# A lower bound that keeps the on-site repulsion, by freezing one spin at a time: 6 electrons in 5 orbitals of the molecule NC1OC1=S

The molecule C₂H₃NOS (SMILES NC1OC1=S, with its heavy atoms numbered from the left). Bond lengths in Å: N–C2 1.38; C4–S 1.59. We keep 6 electrons in 5 atom-centred combinations of RHF/6-31G orbitals, and freeze the other 40. They are 1 = sp(N→C2), 2 = sp(C2→N), 3 = p(O), 4 = p(C4), 5 = p(S). Only the Coulomb integrals (pp|qq) are kept, and the mean field of the others is included in h.

H = Σ h_pq E_pq + ½ Σ (pq|rs) (E_pq E_rs − δ_qr E_ps), where E_pq = a†_p↑ a_q↑ + a†_p↓ a_q↓. It is defined by these rounded integrals, in millihartree, with h_pq = h_qp and (pq|rs) = (qp|rs) = (rs|pq). Any others are zero.
h11 = −2056, h22 = −2097, h33 = −2267, h44 = −1936, h55 = −1457, h12 = −523, h13 = 19, h14 = 18, h15 = −6, h23 = −66, h24 = −97, h25 = 13, h34 = −130, h35 = 19, h45 = −120
(11|11) = 953, (11|22) = 542, (11|33) = 227, (11|44) = 227, (11|55) = 144, (22|22) = 818, (22|33) = 306, (22|44) = 305, (22|55) = 167, (33|33) = 800, (33|44) = 345, (33|55) = 183, (44|44) = 649, (44|55) = 289, (55|55) = 481

Proved bounds are rounded outwards, gaps and percentages come from the printed bounds, and a number after “at most” is rounded up. Means, estimates and other approximate numbers below are rounded one at a time, so a list of them can miss its exact total in the last digit, and one that shows as zero may just be small.

The aim is to bound the lowest energy E of 6 electrons from below, by an argument whose matrices have only one row for each orbital. Write n1 = E_11, T12 = E_12 + E_21 and so on, and |A|² = A†A.

## A trial state

For an upper bound use a Gutzwiller state ψ. Start from the determinant with these molecular orbitals, given as unnormalized combinations of orbitals 1 to 5:
two electrons in each of (−1, 1, 25, 6, −3), (50, 40, 0, 3, −1) and (−1, 1, −1, 24, 50)
Expand it in occupations of the original orbitals, and multiply each term by g_p for every doubly occupied p, with g = (0.75, 0.95, 0.6, 0.85, 0.5).
Summing exactly over its 100 determinants gives, for the occupations and the main hops,
⟨n1⟩ ≈ 1.09, ⟨n2⟩ ≈ 0.92, ⟨n3⟩ ≈ 1.77, ⟨n4⟩ ≈ 0.87, ⟨n5⟩ ≈ 1.35, ⟨T12⟩ ≈ 1.95, ⟨T23⟩ ≈ 0.16, ⟨T24⟩ ≈ 0.20, ⟨T34⟩ ≈ 0.97, ⟨T45⟩ ≈ 1.60
The one-electron part of H has the mean −13221.26 and the repulsion 4595.43, both rounded up, so E ≤ −8625.8.

## Dropping the fluctuations

Measure the charges from round values near their means, δn = n − (1.1, 0.9, 1.8, 0.9, 1.3), and let W = ½ Σ (pp|qq) δn_p δn_q, summed over all p and q. Then
H − W = −6553.245 − 196.3 n1 − 131.2 n2 − 153.5 n3 − 155.5 n4 − 174 n5 − 523 T12 + 19 T13 + 18 T14 − 6 T15 − 66 T23 − 97 T24 + 13 T25 − 130 T34 + 19 T35 − 120 T45
Call the matrix of this one-electron operator F. Its eigenvalues, rounded down and checked exactly, are −697.2, −329.6, −187.5, 25.5 and 378.1. The Coulomb matrix (pp|qq) is positive definite, so dropping W and filling the lowest levels gives Onsager's bound, E ≥ −6553.245 − 2·697.2 − 2·329.6 − 2·187.5 = −8981.845.

That is about 356.0 below the upper bound, and ⟨W⟩ in ψ accounts for 289.8 of it, because hopping keeps the charges fluctuating:
⟨δn1²⟩ ≈ 0.41, ⟨δn2²⟩ ≈ 0.42, ⟨δn3²⟩ ≈ 0.19, ⟨δn4²⟩ ≈ 0.37, ⟨δn5²⟩ ≈ 0.31

## How much on-site repulsion can be kept

The next argument can handle on-site terms ½ u_p δn_p², so take as much of them out of W as leaves the rest a sum of squares. Then Σ u_p c_p² can't exceed Σ (pp|qq) c_p c_q for any charges c that add up to zero. The tightest limits from moving one charge between two orbitals, along with the tightest for each orbital, are
u1 + u2 ≤ 687, u2 + u4 ≤ 857, u3 + u4 ≤ 759, u4 + u5 ≤ 552
W is smallest on a pattern of charges near c = (1, −1, −1, 4, −3), which gives the limit u1 + u2 + u3 + 16 u4 + 9 u5 ≤ 7274.
Each unit of u_p gains about ½ ⟨δn_p²⟩, and the estimates here use unrounded values. Equal values can go up to about 257, for an estimated gain of 219. By this estimate, it is better to spend where the fluctuation is largest for its coefficient in these limits. Within the limits from every possible c, we maximize a weighted sum of the √(u_p + ū), where ū is the limit for equal values. We try weighting by the fluctuations, and then by how fast each u_p raises the next argument's bound, and keep the u with the higher bound. Tuning numerically gives
u = (400, 232, 528, 200, 288), with an estimated gain of 263.
With these values, the rest of W is smallest on a pattern of charges near c = (−2, 3, −3, 0, 2), which gives the limit 4 u1 + 9 u2 + 9 u3 + 4 u5 ≤ 9666.
The δn add up to zero, so eliminate δn5 from W′ = W − ½ Σ u_p δn_p² and complete the square in each of the others in turn. The weights are about 229, 26, 2.4 and 2.4, all positive, so W′ ≥ 0, and dropping it leaves a Hubbard model.

## Freezing one spin at a time

Let z_p = n_p − 1 and s_pσ = 2 a†_pσ a_pσ − 1, which is ±1. Then ½ u_p z_p² = Δ_p (1 + s_p↑ s_p↓), with Δ = u/4. Following Langer and Mattis, give half of this interaction to each spin. The up electrons then move in a potential ±Δ_p that the down electrons set:
K↑ = Σ M_pq (a†_p↑ a_q↑ − ½ δ_pq), with M_pq = f_pq + δ_pq Δ_p s_p↓,
and likewise for K↓. Off the diagonal, f = F. On it, f_pp = F_pp − u_p z̄_p − μ − v_p, where z̄ = z − δn is roughly the mean of z, and μ is a chemical potential, which is tuned, and usually puts zero between the filled and empty eigenvalues of f, or near a half-filled one. The terms v_p z_p are held back to cancel ones that the squares will produce, so v is adjusted to match those, both before and after the squares are rounded. Take
Δ = (100, 58, 132, 50, 72)
z̄ = (0.1, −0.1, 0.8, −0.1, 0.3)
μ = −128
v = (−10.3, 7, −105.9, 6.5, −36.4)
Then f has the diagonal (−98, 13, −342, −14, −96). The constant gains tr F + Σ Δ + ½ Σ u z̄² + μ Σ z, and becomes −6553.245 − 810.5 + 412 + 186.08 − 128 = −6893.665. So
H ≥ K↑ + K↓ − 6893.665 − 10.3 z1 + 7 z2 − 105.9 z3 + 6.5 z4 − 36.4 z5

For two vectors χ and φ, let C = Σ χ_p a_p↑ and B = Σ (Mφ)_p a_p↑. The s_p↓ commute with every a_q↑, so B†B + BB† is just |Mφ|², and the terms with six fermion operators cancel between these two squares:
|wC + B|² + |wC† − B†|² = w² |χ|² + |Mφ|² + w ([C†, B] + [B†, C])
If the χ and φ run over dual bases, the commutators add up to 4K↑. Since s² = 1, |Mφ|² = φ·Qφ + 2 Σ Δ_p φ_p (fφ)_p s_p↓, where Q = f² + Δ². So, dividing by 4w and adding the two spins,
K↑ + K↓ ≥ −Σ (w |χ|² + φ·Qφ/w)/2 − Σ r_p z_p, with r_p = Δ_p Σ φ_p (fφ)_p/w,
where the unlabelled sums run over the basis, and each member has its own w > 0. Call the first sum the cost. The lower triangle of Q, rounded, is
1: 293854
2: 41377, 290996
3: 23704, 24634, 156366
4: 46965, −2297, 50744, 43729
5: −7434, 12445, 6306, 9361, 29366

## Choosing the basis

The simplest choice makes χ = φ each orbital in turn, with w = √Q_pp. The cost is then about 542 + 539 + 395 + 209 + 171 = 1856, which would give about −8750 if the terms in z still cancelled. That wastes the off-diagonal part of Q. Replacing the basis vector φ⁽ᵏ⁾ by φ⁽ᵏ⁾ − x φ⁽ʲ⁾, and χ⁽ʲ⁾ by χ⁽ʲ⁾ + x χ⁽ᵏ⁾, keeps the bases dual. To second order it is best at x = Q_jk/(w_j (w_j + w_k)), where it gains Q_jk²/(2 w_j w_k (w_j + w_k)). These are the pairs with a Q_jk that is not rounded to zero, or the twelve largest if there are more, worked out from the unrounded Q.

| j, k | x | estimated gain |
| --- | --- | --- |
| 1, 2 | 0.07 | 2.7 |
| 1, 3 | 0.05 | 1.4 |
| 1, 4 | 0.12 | 13.0 |
| 1, 5 | −0.02 | 0.4 |
| 2, 3 | 0.05 | 1.5 |
| 2, 4 | −0.01 | 0.0 |
| 2, 5 | 0.03 | 1.2 |
| 3, 4 | 0.21 | 25.8 |
| 3, 5 | 0.03 | 0.5 |
| 4, 5 | 0.12 | 3.2 |

No basis can bring the cost below the trace of √Q, which is about 1799. That is reached when Σ w χχᵀ = √Q, so take the χ from completing squares in √Q, which to first order gives the x above. We choose the basis before the last adjustment of v, and so with a Q slightly different from the one shown. The dual vectors φ form a triangular matrix. Round it to one decimal, move entries below its diagonal by 0.1 where that lowers the cost, and drop those that gain almost nothing. The χ are then the exact duals of the φ, and are shown rounded. Each w is near √(φ·Qφ/|χ|²), and each cost (w |χ|² + φ·Qφ/w)/2 is rounded up.

| φ | χ | φ·Qφ | w | cost |
| --- | --- | --- | --- | --- |
| (1, 0, 0, 0, 0) | (1, 0.1, 0, 0.1, 0.01) | 293854 | 537 | 547.6 |
| (−0.1, 1, 0, 0, 0) | (0, 1, 0, 0, 0) | 285659 | 534 | 534.5 |
| (0, 0, 1, 0, 0) | (0, 0, 1, 0.2, 0.02) | 156366 | 388 | 403.4 |
| (−0.1, 0, −0.2, 1, 0) | (0, 0, 0, 1, 0.1) | 24180 | 155 | 156.3 |
| (0, 0, 0, −0.1, 1) | (0, 0, 0, 0, 1) | 27931 | 167 | 167.2 |

They give r ≈ (−10.2, 7.1, −105.5, 6.8, −36.2). Since |z_p| ≤ 1, what is left of Σ (v_p − r_p) z_p is at least −1.1. Hence
E ≥ −6893.665 − 547.6 − 534.5 − 403.4 − 156.3 − 167.2 − 1.1 = −8703.765
which closes 78% of the gap between Onsager's bound and the upper bound.

## Where the slack is

The lower bound is at most 78.0 below the upper bound. Evaluating each nonnegative part in ψ shows where that slack lies.

| part | slack |
| --- | --- |
| W′, the repulsion that was dropped | 27.0 |
| the squares of the first row | 1.2 |
| the squares of the second row | 3.7 |
| the squares of the third row | 29.2 |
| the squares of the fourth row | 6.3 |
| the squares of the fifth row | 9.3 |
| rounding, and the leftover terms in z | 1.1 |
| rounding of the total and of the rows above | 0.2 |

## Result

So, rounding outwards, −8703.8 ≤ E ≤ −8625.8 is proved for this Hamiltonian. The window is 78.0 millihartree wide. Diagonalizing in floating point gives E ≈ −8627.0, which isn't part of the proof.

# The same method for 6 electrons in 5 orbitals of the molecule NC1OC1=S with its N–C2 bond stretched to 1.65 Å

The molecule C₂H₃NOS (SMILES NC1OC1=S, with its heavy atoms numbered from the left), with its N–C2 bond stretched from 1.38 to 1.65 Å. Bond lengths in Å: C4–S 1.59. We keep 6 electrons in 5 atom-centred combinations of RHF/6-31G orbitals, and freeze the other 40. They are 1 = sp(N→C2), 2 = sp(C2→N), 3 = p(O), 4 = p(C4), 5 = p(S). Only the Coulomb integrals (pp|qq) are kept, and the mean field of the others is included in h.

H = Σ h_pq E_pq + ½ Σ (pq|rs) (E_pq E_rs − δ_qr E_ps), where E_pq = a†_p↑ a_q↑ + a†_p↓ a_q↓. It is defined by these rounded integrals, in millihartree, with h_pq = h_qp and (pq|rs) = (qp|rs) = (rs|pq). Any others are zero.
h11 = −1839, h22 = −2033, h33 = −2268, h44 = −1923, h55 = −1453, h12 = −317, h13 = 13, h14 = 12, h15 = −4, h23 = −63, h24 = −95, h25 = 13, h34 = −130, h35 = 18, h45 = −120
(11|11) = 848, (11|22) = 453, (11|33) = 209, (11|44) = 207, (11|55) = 137, (22|22) = 765, (22|33) = 306, (22|44) = 302, (22|55) = 166, (33|33) = 803, (33|44) = 345, (33|55) = 183, (44|44) = 650, (44|55) = 289, (55|55) = 482

The aim is to bound the lowest energy E of 6 electrons from below, by an argument whose matrices have only one row for each orbital.

## A trial state

For an upper bound use a Gutzwiller state ψ. Start from the determinant with these molecular orbitals, given as unnormalized combinations of orbitals 1 to 5:
two electrons in each of (−3, 3, 50, 11, −6), (50, 38, 0, 4, −1) and (−2, 1, −1, 24, 50)
Expand it in occupations of the original orbitals, and multiply each term by g_p for every doubly occupied p, with g = (0.6, 0.95, 0.6, 0.85, 0.45).
Summing exactly over its 100 determinants gives, for the occupations and the main hops,
⟨n1⟩ ≈ 1.05, ⟨n2⟩ ≈ 0.98, ⟨n3⟩ ≈ 1.79, ⟨n4⟩ ≈ 0.90, ⟨n5⟩ ≈ 1.29, ⟨T12⟩ ≈ 1.89, ⟨T23⟩ ≈ 0.24, ⟨T24⟩ ≈ 0.28, ⟨T34⟩ ≈ 0.87, ⟨T45⟩ ≈ 1.62
The one-electron part of H has the mean −12535.61 and the repulsion 4465.31, both rounded up, so E ≤ −8070.3.

## Dropping the fluctuations

Measure the charges from round values near their means, δn = n − (1, 1, 1.8, 0.9, 1.3), and let W = ½ Σ (pp|qq) δn_p δn_q, summed over all p and q. Then
H − W = −6335.15 − 221.4 n1 − 159.1 n2 − 160.7 n3 − 157.3 n4 − 174.9 n5 − 317 T12 + 13 T13 + 12 T14 − 4 T15 − 63 T23 − 95 T24 + 13 T25 − 130 T34 + 18 T35 − 120 T45
Its eigenvalues, rounded down and checked exactly, are −527.3, −328.2, −191.1, 17.6 and 155.4. The Coulomb matrix (pp|qq) is positive definite, so dropping W and filling the lowest levels gives Onsager's bound, E ≥ −6335.15 − 2·527.3 − 2·328.2 − 2·191.1 = −8428.35.

That is about 358.1 below the upper bound, and ⟨W⟩ in ψ accounts for 270.3 of it, because hopping keeps the charges fluctuating:
⟨δn1²⟩ ≈ 0.37, ⟨δn2²⟩ ≈ 0.37, ⟨δn3²⟩ ≈ 0.17, ⟨δn4²⟩ ≈ 0.36, ⟨δn5²⟩ ≈ 0.30

## How much on-site repulsion can be kept

The next argument can handle on-site terms ½ u_p δn_p², so take as much of them out of W as leaves the rest a sum of squares. Then Σ u_p c_p² can't exceed Σ (pp|qq) c_p c_q for any charges c that add up to zero. The tightest limits from moving one charge between two orbitals, along with the tightest for each orbital, are
u1 + u2 ≤ 707, u2 + u4 ≤ 811, u3 + u4 ≤ 763, u4 + u5 ≤ 554
W is smallest on a pattern of charges near c = (1, −1, −1, 4, −3), which gives the limit u1 + u2 + u3 + 16 u4 + 9 u5 ≤ 7258.
Equal values can go up to about 257, for an estimated gain of 201. Tuning numerically gives
u = (392, 248, 524, 204, 280), with an estimated gain of 240.
With these values, the rest of W is smallest on a pattern of charges near c = (1, −1, 0, 1, −1), which gives the limit u1 + u2 + u4 + u5 ≤ 1129.
The δn add up to zero, so eliminate δn5 from W′ = W − ½ Σ u_p δn_p² and complete the square in each of the others in turn. The weights are about 192, 32, 2.3 and 1.1, all positive, so W′ ≥ 0, and dropping it leaves a Hubbard model.

## Freezing one spin at a time

Take
Δ = (98, 62, 131, 51, 70)
z̄ = (0, 0, 0.8, −0.1, 0.3)
μ = −137
v = (−10.4, 1.9, −102.9, 9.1, −30.9)
Then f has the diagonal (−74, −24, −340, −9, −91). The constant gains tr F + Σ Δ + ½ Σ u z̄² + μ Σ z, and becomes −6335.15 − 873.4 + 412 + 181.3 − 137 = −6752.25. So
H ≥ K↑ + K↓ − 6752.25 − 10.4 z1 + 1.9 z2 − 102.9 z3 + 9.1 z4 − 30.9 z5

The lower triangle of Q, rounded, is
1: 115898
2: 29055, 118072
3: 12957, 31395, 154123
4: 27909, 5961, 49351, 43151
5: −4667, 10039, 6971, 8377, 28090

## Choosing the basis

The simplest choice makes χ = φ each orbital in turn, with w = √Q_pp. The cost is then about 340 + 344 + 393 + 208 + 168 = 1453, which would give about −8205 if the terms in z still cancelled. That wastes the off-diagonal part of Q. These are the pairs with a Q_jk that is not rounded to zero, or the twelve largest if there are more, worked out from the unrounded Q.

| j, k | x | estimated gain |
| --- | --- | --- |
| 1, 2 | 0.12 | 5.3 |
| 1, 3 | 0.05 | 0.9 |
| 1, 4 | 0.15 | 10.0 |
| 1, 5 | −0.03 | 0.4 |
| 2, 3 | 0.12 | 5.0 |
| 2, 4 | 0.03 | 0.5 |
| 2, 5 | 0.06 | 1.7 |
| 3, 4 | 0.21 | 24.9 |
| 3, 5 | 0.03 | 0.7 |
| 4, 5 | 0.11 | 2.7 |

No basis can bring the cost below the trace of √Q, which is about 1393. That is reached when Σ w χχᵀ = √Q, so take the χ from completing squares in √Q, which to first order gives the x above.

| φ | χ | φ·Qφ | w | cost |
| --- | --- | --- | --- | --- |
| (1, 0, 0, 0, 0) | (1, 0.1, 0.01, 0.192, −0.052) | 115898 | 332 | 348.8 |
| (−0.1, 1, 0, 0, 0) | (0, 1, 0.1, −0.08, 0.084) | 113420 | 333 | 340.8 |
| (0, −0.1, 1, 0, 0) | (0, 0, 1, 0.2, 0.04) | 149025 | 378 | 394 |
| (−0.2, 0.1, −0.2, 1, 0) | (0, 0, 0, 1, 0.2) | 24039 | 152 | 158.2 |
| (0.1, −0.1, 0, −0.2, 1) | (0, 0, 0, 0, 1) | 24405 | 156 | 156.3 |

They give r ≈ (−10.6, 1.4, −103.4, 8.7, −30.8). Since |z_p| ≤ 1, what is left of Σ (v_p − r_p) z_p is at least −1.7. Hence
E ≥ −6752.25 − 348.8 − 340.8 − 394 − 158.2 − 156.3 − 1.7 = −8152.05
which closes 77% of the gap between Onsager's bound and the upper bound.

## Where the slack is

The lower bound is at most 81.8 below the upper bound.

| part | slack |
| --- | --- |
| W′, the repulsion that was dropped | 30.0 |
| the squares of the first row | 2.2 |
| the squares of the second row | 3.6 |
| the squares of the third row | 27.2 |
| the squares of the fourth row | 10.2 |
| the squares of the fifth row | 6.1 |
| rounding, and the leftover terms in z | 2.3 |
| rounding of the total and of the rows above | 0.2 |

## Result

So, rounding outwards, −8152.1 ≤ E ≤ −8070.3 is proved for this Hamiltonian. The window is 81.8 millihartree wide. Diagonalizing in floating point gives E ≈ −8071.7, which isn't part of the proof.

# The same method for 6 electrons in 5 orbitals of the molecule NC1OC1=S with its N–C2 bond stretched to 2.90 Å

The molecule C₂H₃NOS (SMILES NC1OC1=S, with its heavy atoms numbered from the left), with its N–C2 bond stretched from 1.38 to 2.90 Å. Bond lengths in Å: C4–S 1.59. We keep 6 electrons in 5 atom-centred combinations of RHF/6-31G orbitals, and freeze the other 40. They are 1 = p(N→C2), 2 = sp(C2→N), 3 = p(O), 4 = p(C4), 5 = p(S). Only the Coulomb integrals (pp|qq) are kept, and the mean field of the others is included in h.

H = Σ h_pq E_pq + ½ Σ (pq|rs) (E_pq E_rs − δ_qr E_ps), where E_pq = a†_p↑ a_q↑ + a†_p↓ a_q↓. It is defined by these rounded integrals, in millihartree, with h_pq = h_qp and (pq|rs) = (qp|rs) = (rs|pq). Any others are zero.
h11 = −1277, h22 = −1786, h33 = −2217, h44 = −1870, h55 = −1430, h12 = −56, h13 = 7, h14 = 7, h15 = −1, h23 = −60, h24 = −91, h25 = 12, h34 = −132, h35 = 18, h45 = −119
(11|11) = 656, (11|22) = 240, (11|33) = 151, (11|44) = 147, (11|55) = 110, (22|22) = 637, (22|33) = 293, (22|44) = 291, (22|55) = 164, (33|33) = 805, (33|44) = 345, (33|55) = 183, (44|44) = 652, (44|55) = 288, (55|55) = 482

The aim is to bound the lowest energy E of 6 electrons from below, by an argument whose matrices have only one row for each orbital.

## A trial state

For an upper bound use a Gutzwiller state ψ. Start from the determinant with these molecular orbitals, given as unnormalized combinations of orbitals 1 to 5:
two electrons in each of (−9, 6, 50, 11, −6), (50, 22, 6, 7, 2) and (−6, 2, −1, 24, 50)
Expand it in occupations of the original orbitals, and multiply each term by g_p for every doubly occupied p, with g = (0.1, 0.75, 0.6, 0.85, 0.45).
Summing exactly over its 100 determinants gives, for the occupations and the main hops,
⟨n1⟩ ≈ 0.99, ⟨n2⟩ ≈ 1.04, ⟨n3⟩ ≈ 1.78, ⟨n4⟩ ≈ 0.90, ⟨n5⟩ ≈ 1.29, ⟨T12⟩ ≈ 0.99, ⟨T23⟩ ≈ 0.30, ⟨T24⟩ ≈ 0.44, ⟨T34⟩ ≈ 0.83, ⟨T45⟩ ≈ 1.61
The one-electron part of H has the mean −11024.47 and the repulsion 3937.37, both rounded up, so E ≤ −7087.1.

## Dropping the fluctuations

Measure the charges from round values near their means, δn = n − (1, 1, 1.8, 0.9, 1.3), and let W = ½ Σ (pp|qq) δn_p δn_q, summed over all p and q. Then
H − W = −5735.63 − 161.9 n1 − 225 n2 − 178.1 n3 − 175.8 n4 − 181.8 n5 − 56 T12 + 7 T13 + 7 T14 − T15 − 60 T23 − 91 T24 + 12 T25 − 132 T34 + 18 T35 − 119 T45
Its eigenvalues, rounded down and checked exactly, are −400.6, −243.5, −188.5, −106.7 and 16.4. The Coulomb matrix (pp|qq) is positive definite, so dropping W and filling the lowest levels gives Onsager's bound, E ≥ −5735.63 − 2·400.6 − 2·243.5 − 2·188.5 = −7400.83.

That is about 313.7 below the upper bound, and ⟨W⟩ in ψ accounts for 181.0 of it, because hopping keeps the charges fluctuating:
⟨δn1²⟩ ≈ 0.07, ⟨δn2²⟩ ≈ 0.13, ⟨δn3²⟩ ≈ 0.18, ⟨δn4²⟩ ≈ 0.36, ⟨δn5²⟩ ≈ 0.30

## How much on-site repulsion can be kept

The next argument can handle on-site terms ½ u_p δn_p², so take as much of them out of W as leaves the rest a sum of squares. Then Σ u_p c_p² can't exceed Σ (pp|qq) c_p c_q for any charges c that add up to zero. The tightest limits from moving one charge between two orbitals, along with the tightest for each orbital, are
u1 + u2 ≤ 813, u2 + u4 ≤ 707, u2 + u5 ≤ 791, u3 + u4 ≤ 767, u4 + u5 ≤ 558
W is smallest on a pattern of charges near c = (1, −1, −1, 4, −3), which gives the limit u1 + u2 + u3 + 16 u4 + 9 u5 ≤ 7270.
Equal values can go up to about 258, for an estimated gain of 134. Tuning numerically gives
u = (308, 332, 476, 228, 264), with an estimated gain of 155.
With these values, the rest of W is smallest on a pattern of charges near c = (0, 1, −2, 2, −1), which gives the limit u2 + 4 u3 + 4 u4 + u5 ≤ 3431.
The δn add up to zero, so eliminate δn5 from W′ = W − ½ Σ u_p δn_p² and complete the square in each of the others in turn. The weights are about 173, 49, 3.5 and 1.4, all positive, so W′ ≥ 0, and dropping it leaves a Hubbard model.

## Freezing one spin at a time

Take
Δ = (77, 83, 119, 57, 66)
z̄ = (0, 0, 0.8, −0.1, 0.3)
μ = −171
v = (4.1, −18, −92.9, 11, −29)
Then f has the diagonal (5, −36, −295, 7, −61). The constant gains tr F + Σ Δ + ½ Σ u z̄² + μ Σ z, and becomes −5735.63 − 922.6 + 402 + 165.34 − 171 = −6261.89. So
H ≥ K↑ + K↓ − 6261.89 + 4.1 z1 − 18 z2 − 92.9 z3 + 11 z4 − 29 z5

The lower triangle of Q, rounded, is
1: 9189
2: 667, 23346
3: 388, 31696, 122583
4: 4375, 8739, 41383, 43213
5: −1323, 8641, 8573, 2951, 22707

## Choosing the basis

The simplest choice makes χ = φ each orbital in turn, with w = √Q_pp. The cost is then about 96 + 153 + 350 + 208 + 151 = 958, which would give about −7220 if the terms in z still cancelled. That wastes the off-diagonal part of Q. These are the pairs with a Q_jk that is not rounded to zero, or the twelve largest if there are more, worked out from the unrounded Q.

| j, k | x | estimated gain |
| --- | --- | --- |
| 1, 2 | 0.03 | 0.1 |
| 1, 3 | 0.01 | 0.0 |
| 1, 4 | 0.15 | 1.6 |
| 1, 5 | −0.06 | 0.2 |
| 2, 3 | 0.41 | 18.7 |
| 2, 4 | 0.16 | 3.3 |
| 2, 5 | 0.19 | 5.3 |
| 3, 4 | 0.21 | 21.1 |
| 3, 5 | 0.05 | 1.4 |
| 4, 5 | 0.04 | 0.4 |

No basis can bring the cost below the trace of √Q, which is about 904. That is reached when Σ w χχᵀ = √Q, so take the χ from completing squares in √Q, which to first order gives the x above.

| φ | χ | φ·Qφ | w | cost |
| --- | --- | --- | --- | --- |
| (1, 0, 0, 0, 0) | (1, 0, 0, 0.2, −0.1) | 9189 | 94 | 98.3 |
| (0, 1, 0, 0, 0) | (0, 1, 0.5, 0.1, 0.2) | 23346 | 134 | 174.3 |
| (0, −0.5, 1, 0, 0) | (0, 0, 1, 0.2, 0) | 96724 | 305 | 317.2 |
| (−0.2, 0, −0.2, 1, 0) | (0, 0, 0, 1, 0) | 30212 | 174 | 173.9 |
| (0.1, −0.2, 0, 0, 1) | (0, 0, 0, 0, 1) | 19985 | 141 | 141.4 |

They give r ≈ (4.27, −18.18, −93.22, 10.48, −29.72). Since |z_p| ≤ 1, what is left of Σ (v_p − r_p) z_p is at least −2. Hence
E ≥ −6261.89 − 98.3 − 174.3 − 317.2 − 173.9 − 141.4 − 2 = −7168.99
which closes 74% of the gap between Onsager's bound and the upper bound.

## Where the slack is

The lower bound is at most 81.9 below the upper bound.

| part | slack |
| --- | --- |
| W′, the repulsion that was dropped | 25.7 |
| the squares of the first row | 0.8 |
| the squares of the second row | 8.8 |
| the squares of the third row | 28.4 |
| the squares of the fourth row | 10.3 |
| the squares of the fifth row | 5.2 |
| rounding, and the leftover terms in z | 2.7 |

## Result

So, rounding outwards, −7169.0 ≤ E ≤ −7087.1 is proved for this Hamiltonian. The window is 81.9 millihartree wide. Diagonalizing in floating point gives E ≈ −7088.3, which isn't part of the proof.